²⁰F in the d5/2–s1/2–d3/2 shell model with a contact force, spin 0

²⁰F is modelled as one proton and three neutrons outside an inert ¹⁶O core, in the finite basis of the orbits 0d5/2, 1s1/2 and 0d3/2 at ε = 0, 0.9 and 5.1 MeV. They interact only through the contact force −C b³ δ(r₁ − r₂), for oscillator orbitals of length b, with C = 80 MeV for pairs of isospin 0 and 60 MeV for isospin 1. Bound E, the lowest of the 25 levels with spin I = 0.

Bounds are rounded outwards (lower ones down, upper ones up). Gaps come from the printed numbers, and each set of other percentages is rounded to sum to 100%, counting any unlisted rest.

Diagonal elements of the interaction V, in MeV:
d5/2–d5/2, J = 0…5: −3.00, −2.17, −0.69, −1.22, −0.29, −1.90
d5/2–s1/2, J = 2, 3: −0.63, −1.59 (T = 0) and −0.71, 0 (T = 1)
d5/2–d3/2, J = 1…4: −4.80, −1.90, −0.99, −1.90 (T = 0) and 0, −0.34, 0, −1.14 (T = 1)
s1/2–s1/2, J = 0, 1: −2.44, −3.25
s1/2–d3/2, J = 1, 2: −1.59, −0.95 (T = 0) and 0, −0.48 (T = 1)
d3/2–d3/2, J = 0…3: −2.00, −1.60, −0.40, −1.60
Between J = 0 pairs in d5/2, s1/2, d3/2, V ≈ [−3.00, −1.03, −2.45; −1.03, −2.44, −0.84; −2.45, −0.84, −2.00].

Average over all determinants of protons (d5/2)¹, neutrons (d5/2)³. Pair counts times means of the unrounded V, isospin 0 then 1, are 1.75·(−1.714) + 4.25·(−0.600) for d5/2–d5/2. With Σε = 0, this centroid, taken without regard to spin, is −5.55.

H is the sum over 6 pairs of V + (ε₁ + ε₂)/3, whose lowest eigenvalues, with their (J, T), are at least −6.297 (1, 0), −4.678 (0, 1), −2.552 (3, 0) and −1.905 (5, 0). So E ≥ 6·(−6.297) ≥ −37.79. By Yang's bound one pair state holds at most 4·22/(2·24) = 11/6 pairs, so filling the multiplets gives E ≥ (11/2)·(−6.297) + (1/2)·(−4.678) ≥ −36.98.

Minimizing ⟨H⟩ over two-body density matrices that obey necessary conditions gives a lower bound. Coupled to good angular momentum, the matrix has 63 entries, with ⟨I²⟩ = 0 and ⟨T²⟩ ≥ 2. D, Q and G require ⟨O†O⟩ ≥ 0 for O = aa, a†a† and a†a, and T1 and T2 require ⟨O†O + OO†⟩ ≥ 0 for a†a†a† and a†a†a, in blocks labelled by the rank and isospin of O. Where a row's optimum clearly violates a block not yet imposed, one is named. The last row gives up isospin averaging, to fix exactly Z = 1 valence proton.
conditions | blocks, largest size | E ≥ | gap | violated eigenvalue | time
D | 10, 5 | −23.62 | 574% | G(1, 0): −0.49 | 30 ms
DQ | 20, 5 | −23.62 | 574% | G(1, 0): −0.49 | 40 ms
DG | 22, 8 | −16.26 | 300% | T2(5/2, 1/2): −0.062 | 80 ms
DQG | 32, 8 | −16.26 | 300% | T2(5/2, 1/2): −0.062 | 0.1 s
+T1 | 45, 22 | −16.26 | 300% | T2(5/2, 1/2): −0.062 | 0.2 s
+T2 | 60, 66 | −15.41 | 268% | – | 1 s
+sharp Z | 64, 130 | −12.67 | 166% | – | 21 s
From above, diagonalization (394 states, 80 ms) gives −8.23. So −12.67 ≤ E ≤ −8.23 MeV, with the lower bound from the +sharp Z row, whose own certificate isn't printed. Gaps to that upper bound are shares of 2.68 MeV, the trial state's gain below the centroid.

In the trial state, the DQG certificate's squares make up its gap of 8.03 MeV (D 53%, G 47%). Of its 12 G blocks, these matter most. Listed, from unrounded values, are the lowest eigenvalue at the DQ optimum, the MeV lost if the block is dropped, its squares' value in the trial state, and the main transitions in its leading square (where that is well determined).
block | eigenvalue | loss | value | transitions
(1, 0) | −0.49 | 2.1 | 0.26 | –
(2, 0) | −0.29 | 1.4 | 2.73 | 59% d3/2→s1/2, 24% s1/2→d5/2, 10% d5/2→s1/2
(3, 0) | −0.23 | 1.4 | 0.72 | 45% d5/2→d5/2, 33% d3/2→d5/2, 17% d3/2→d3/2

The orbits' occupations (uncertified), and the number of pairs in the fullest J = 0 isotriplet:
optimum | d5/2 | s1/2 | d3/2 | pairs
DQ | 2.32 | 1.19 | 0.48 | 4.00
DQG | 2.61 | 0.85 | 0.53 | 0.83
+T1 | 2.61 | 0.85 | 0.53 | 0.83
+T2 | 2.74 | 0.83 | 0.43 | 1.21
diagonalization | 2.06 | 1.78 | 0.17 | 0.82

The lowest level of each of these spins, with the same H, has these two lower bounds and upper bound:
I | DQG | +T2, proton number fixed exactly | E ≤
0 | −16.26 | −12.67 | −8.23
1 | −16.24 | −12.87 | −10.09
2 | −15.84 | −12.74 | −10.04
3 | −15.11 | −12.19 | −10.01
4 | −14.11 | −11.22 | −10.13
5 | −12.79 | −9.86 | −8.38
6 | −11.03 | −8.04 | −5.67
These figures can't order I = 0, 1, 2 or 3 against I = 4. Above the I = 4 level, I = 5 lies at 0.27 to 2.84 and I = 6 lies at 2.09 to 5.55 MeV.